Gap between bands −2 and −1 in the continuum model of graphene twisted by 1.1°, with a 100 meV bias

Write wave vectors in the basis of two unit moiré reciprocal vectors, the second 60° anticlockwise of the first, so that G has integer entries and K = (1/3, 1/3). In one valley and in meV, layer 1 has 330 σ·p + 50 with p = k + G + K, and layer 2 has 330 σ·p − 50 with p = k + G − K. Tunnelling from 2 to 1 is T = Σ (100 σ·n) exp(iq·r), over q = (−1/3, −1/3), (2/3, −1/3), (−1/3, 2/3), where n is q's direction turned anticlockwise by 90°. Number the bands in order as …, −1, 1, …, continuing from the bare cones. Bound Δ = min E₋₁(k) − max E₋₂(k).

Bounds, including those on ‖W‖ and |k| below, are rounded outwards (lower ones down, upper ones up). Percentages and bounds on Δ come from the printed numbers.

T has two off-diagonal entries, each 100 times a sum of three phases. So W, which is all of H but the kinetic term, has ‖W‖ ≤ 3×100 + 50 = 350.

H has no lowest level, so a truncated matrix A gives no bound by itself. In the window |E| < 200, and for |k| ≤ 0.578, an omitted wave keeps a margin d = 330(|G ± K| − 0.578) − 350 − 200. If every d is positive, the omitted block of H − E has an inverse between ±1/d, even while W is being switched on. So by the Schur complement, with N states kept, bands −2 and −1 lie between levels N/2 − 1 and N/2 of A − R and the same levels of A + R, where R = Σ W|p⟩⟨p|W/d over the omitted states. A bound counts only if it falls inside the window. Where a coarse search puts the edges:

states | least d | E₋₂ at (1/18, 1/18), in A | certified | E₋₁ at Γ, in A | certified
24 | 330(√(7/3) − 0.578) − 550 ≈ −237 | −97.35 | no bound | −11.07 | no bound
48 | 330(√(13/3) − 0.578) − 550 ≈ −54 | −96.95 | no bound | −10.92 | no bound
108 | 330(√(25/3) − 0.578) − 550 ≈ 212 | −97.002 | [−97.003, −97.001] | −10.978 | [−10.979, −10.978]

In A, E₋₂ is too low with 24 states and too high with 48 states, and E₋₁ is too low with 24 states and too high with 48 states. Threefold rotations leave 1/3 of the zone, a polygon with corners Γ = (0, 0), M′ = (1/2, −1/2), M = (0, 1/2), K′ = (2/3, −1/3) and K = (1/3, 1/3).

k | bare cones | E₋₂ | E₋₁
Γ | −191, −191 | [−100.4, −100.3] | [−11.0, −10.9]
M′ | −95, −95 | [−128.9, −128.8] | [−2.7, −2.5]
K | −191, 0 | [−126.3, −126.1] | [−5.8, −5.7]
K′ | −191, 0 | [−168.0, −167.8] | [5.7, 5.8]

A is affine in k. On a triangle, the top Ritz value of A + R in the centre's states up to band −2 is convex, and so greatest at a corner. Six triangles give E₋₂ ≤ −71.0:

corners | top Ritz value there
Γ, M, (1/6, 1/6) | −73.2, −114.4, −101.5
Γ, (1/3, −1/6), K | −73.2, −103.0, −101.3
Γ, M′, (1/3, −1/6) | −71.0, −114.8, −115.4
(1/6, 1/6), M, K | −99.5, −120.1, −120.9
(1/3, −1/6), M′, K′ | −113.0, −121.5, −160.8
(1/3, −1/6), K′, K | −109.2, −149.2, −93.2

For E₋₁, add to A − R a large multiple of the projector on the centre's states up to band −2. By its rank, the least eigenvalue is still at most the level that bounds E₋₁. That is concave, and so least at a corner. Six triangles give E₋₁ ≥ −39.6:

corners | least eigenvalue there
Γ, M, (1/6, 1/6) | −31.6, −21.3, −11.8
Γ, (1/3, −1/6), K | −31.6, −14.8, −39.6
Γ, M′, (1/3, −1/6) | −34.8, −17.8, −5.4
(1/6, 1/6), M, K | −14.9, −11.1, −13.6
(1/3, −1/6), M′, K′ | −8.9, −8.8, −0.4
(1/3, −1/6), K′, K | −10.3, −9.2, −39.3

Conversely, E₋₂ ≥ −96.978 at about (0.060, 0.060), found by the bisection below, and E₋₁ ≤ −10.978 at Γ, so Δ ≤ 86.000. The slack is the distance to that, as a share of its size. Now bisect the worst cell repeatedly, each half keeping its parent's bound if that is better.

triangles | max E₋₂ ≤ | min E₋₁ ≥ | Δ ≥ | slack | time
6 + 6 | −71.0 | −39.6 | 31.4 | 63% | 0.2 s
24 + 24 | −95.0 | −14.4 | 80.6 | 6.3% | 0.9 s
100 + 100 | −96.969 | −10.983 | 85.986 | 0.016% | 3.7 s

So 85.986 ≤ Δ ≤ 86.000 meV. Discarding the cells whose bounds rule them out puts the maximum within 0.022 of (0.06, 0.06) and the minimum within 0.063 of Γ, up to symmetry, so the gap is indirect.